Three bosons on a ring with a lattice of two wells

Three bosons (ħ = m = 1) move in the continuum on a ring of circumference 4, with −2 ≤ x ≤ 2, in the potential v(x) = −2 cos(πx). They have the Rydberg-dressed repulsion w(r) = 1/[1 + r⁶] along the chord r = (4/π)|sin(πΔx/4)|. E is the lowest level without flux. What does a flux Φ of half a quantum do?

Bounds, including those on w and one-particle levels, are rounded outwards (lower ones down, upper ones up). Gaps come from the printed numbers.

The lowest one-particle levels are:
Φ | orbital | free wavenumber | energy to first order in v | certified at least
0 | 1 | 0 | 0 + 0 | −0.380
0 | 2, 3 | ±(1/2)π | 1.234 + 0 ± 1.000 | 0.142, 2.121
½ | 1, 2 | ±(1/4)π | 0.308 + 0 ± 0 | −0.167, −0.167
Dropping w gives E ≥ −3 × 0.380 = −1.140, and w ≥ w(4/π) ≥ 0.190 for each of three pairs raises that to −0.570.

A preliminary trial state gives E ≤ 0.57. Bazley's inequality w ≥ P[P(w + c)⁻¹P]⁻¹P − c holds for any projection P and shift c > 0. If P keeps the orbital products with energy under the cutoff 0.57 + 3c, all others stay at or above 0.57, and a finite matrix gives the bound. Projected singly, the pairs in the orbitals (1,1,1), even or odd under exchange, would trade means for harmonic means:
pair | number | ⟨w⟩ | 1/⟨1/(w + 1)⟩ − 1
(1,1) even | 3 | 0.624 | 0.550
First order is about −1.140 + 3 × 0.624 ≈ 0.732. The cutoff 3.57 keeps seven states and gives 0.530. The best trial state's main configurations in the first eight orbitals have these uncertified weights.
orbitals | energy | in that matrix's lowest state | in the best trial state
(1,1,1) | −3 × 0.380 = −1.140 | 0.9189 | 0.9175
(1,2,2) | −0.380 + 2 × 0.142 = −0.096 | 0.0811 | 0.0803
(1,3,3) | −0.380 + 2 × 2.121 = 3.862 | left out | 0.0019
all others | – | under 0.0005 | 0.0003

Rayleigh–Ritz gives upper bounds, and gaps are relative to w's effect, 1.70.
c | cutoff | states | lower | upper | gap | time
1 | 3.57 | 7 | 0.530 | 0.576 | 2.7% | 20 ms
3 | 9.57 | 23 | 0.5614 | 0.5634 | 0.12% | 20 ms
7 | 21.57 | 71 | 0.56266 | 0.56306 | 0.024% | 30 ms
15 | 45.57 | 203 | 0.5629226 | 0.5629280 | 0.00032% | 40 ms
So 0.5629226 ≤ E ≤ 0.5629280. The trial state has ⟨Σw⟩ ≈ 1.61 and largest natural occupations 2.835, 0.161, 0.004, under 0.001.

The same method encloses the other state.
state | bound without w | main orbitals and weight | lower | upper | minus E
lowest level at Φ = ½ | −0.501 | degenerate | 1.0839520 | 1.0839567 | [0.5210240, 0.5210341]
The flux raises the ground state by between 0.5210240 and 0.5210341.

Other repulsions give:
w | ground state at Φ = 0 | at Φ = ½ | shift
0.1/[1 + r⁶] | [−0.95520, −0.95519] | [−0.33939, −0.33938] | [0.61580, 0.61582]
0.25/[1 + r⁶] | [−0.68717, −0.68716] | [−0.09930, −0.09929] | [0.58786, 0.58788]
0.5/[1 + r⁶] | [−0.25756, −0.25755] | [0.29804, 0.29805] | [0.55559, 0.55561]
1.5/[1 + r⁶] | [1.35553, 1.35554] | [1.86059, 1.86060] | [0.50505, 0.50507]